Li²⁺ in a spherical cavity: Temple and Lehmann bounds

In atomic units, H = −½∇² − 3/r acts in the 3D continuum region r < 0.25, with ψ = 0 at r = 0.25. Enclose E, the second level with ℓ = 0. Levels are counted within that sector.

Bounds, including intermediate ones, are rounded outwards (lower ones down, upper ones up). Gaps and percentages come from the printed numbers.

If E < ρ ≤ E₃, the third level, then (H − E)(H − ρ) ≥ 0. That gives Temple's E ≥ ⟨H⟩ − variance/(ρ − ⟨H⟩) whenever ⟨H⟩ < ρ. Removing the wall at r = 0.25 lowers every level, to the Coulomb level n = 3, so E₃ ≥ −3²/(2·3²) = −0.5000. A share 0.08 of the kinetic energy holds −3/r above its level n = 1, −4.5/0.08. The other 0.92 sees the empty cavity, whose third level exceeds 710.6, so E₃ ≥ 0.92·710.6 − 4.5/0.08 ≥ 597.5. The tangent 3/r ≤ (3/32)/r² + 24 turns the empty cavity's Bessel order 1/2 into 1/4. That function's third positive zero exceeds 9.042, so E₃ ≥ 9.042²/0.125 − 24 ≥ 630.0. Take ρ = 630.

Put r = 0.25x and write the radial function as f(x). On 0 < x < 1,
  Hf = [−8x f″ − 16f′ − 12f]/x.
The measure is x² dx, and f needs f(1) = 0. The first four basis functions are
  f₁ = 1 − x,  Hf₁ = 4/x + 12
  f₂ = x − x²,  Hf₂ = −16/x + 36 + 12x
  f₃ = x² − x³,  Hf₃ = −48 + 84x + 12x²
  f₄ = x³ − x⁴,  Hf₄ = −96x + 148x² + 12x³
i, j | ⟨fᵢ, fⱼ⟩ | ⟨fᵢ, Hfⱼ⟩ | ⟨Hfᵢ, Hfⱼ⟩
1, 1 | 1/30 | 5/3 | 112
1, 2 | 1/60 | 14/15 | 108
2, 2 | 1/105 | 13/15 | 1144/5
1, 3 | 1/105 | 3/5 | 584/5
2, 3 | 1/168 | 24/35 | 236
3, 3 | 1/252 | 43/70 | 10128/35
1, 4 | 1/168 | 44/105 | 604/5
2, 4 | 1/252 | 113/210 | 8448/35
3, 4 | 1/360 | 11/21 | 11134/35
4, 4 | 1/495 | 299/630 | 1836/5

The 2×2 secular equation ε² − 344ε + 14448 = 0 has roots 48.972 and 295.03 (rounded up), so E ≤ 295.03. Lehmann's vector, which maximizes the Temple bound, is near
  f = 17f₁ − 35f₂ = 17 − 52x + 35x²,
  Hf = 628/x − 1056 − 420x,
with ⟨H⟩ = 295 ≈ 295 and variance 38520. Subtracting 38520/335 ≈ 115 gives E ≥ 180.
The 3×3 secular equation ε³ − 1106.00ε² + 275520ε − 1.08985e7 ≈ 0 has roots 48.633, 293.30 and 764.08 (rounded up), so E ≤ 293.30. Lehmann's vector is near
  f = 5f₁ − 12f₂ + 3f₃ = 5 − 17x + 15x² − 3x³,
  Hf = 212/x − 516 + 108x + 36x²,
with ⟨H⟩ = 12022/41 ≈ 293 and variance 35960. Subtracting 35960/337 ≈ 107 gives E ≥ 186.
The 4×4 secular equation ε⁴ − 2624.000ε³ + 1.933440e6 ε² − 4.131395e8 ε + 1.581481e10 ≈ 0 has roots 48.631, 278.13, 761.25 and 1536.0 (rounded up), so E ≤ 278.13. Lehmann's vector is near
  f = 8f₁ + 4f₂ − 64f₃ + 45f₄ = 8 − 4x − 68x² + 109x³ − 45x⁴,
  Hf = −32/x + 3312 − 9648x + 5892x² + 540x³,
with ⟨H⟩ = 1179849/4238 ≈ 278.398 and variance 465.3. Subtracting 465.3/351.6 ≈ 1.323 gives E ≥ 277.07.

More polynomials close the gap, which is given relative to Δ = E₃ − E ≈ 390:
functions | Ritz upper | Temple with Ritz's vector | Lehmann lower | gap/Δ | seconds
2 | 296 | 180 | 180 | 0.30 | 0.002
3 | 294 | 186 | 186 | 0.28 | 0.003
4 | 278.13 | 274.98 | 277.14 | 0.0025 | 0.004
5 | 278.07 | 275.67 | 277.23 | 0.0022 | 0.005
7 | 277.9567 | 277.9461 | 277.9530 | 9.5e-6 | 0.008
9 | 277.9564895 | 277.9564760 | 277.9564852 | 1.1e-8 | 0.01

The lower bound that each floor gives, with four functions (the last is min Hψ/ψ for a polynomial with two nodes):
floor | ρ | Lehmann
free atom | −0.5 | no bound
shared kinetic energy | 597.5 | 277.001
inverse-square tangent | 630 | 277.141
local energy | 668 | 277.278
At ρ = 630, raising the lower bound from 277.14 to 277.9564852 closes 82% of the 4-function gap.

Local-energy bounds on the lowest level at four values of ℓ:
ℓ | lower | upper
0 | 48.62 | 48.63
1 | 139.12 | 139.13
2 | 246.06 | 246.07
3 | 372.42 | 372.43
So E lies above the lowest levels of ℓ = 0, 1 and 2, and below every level of ℓ = 3.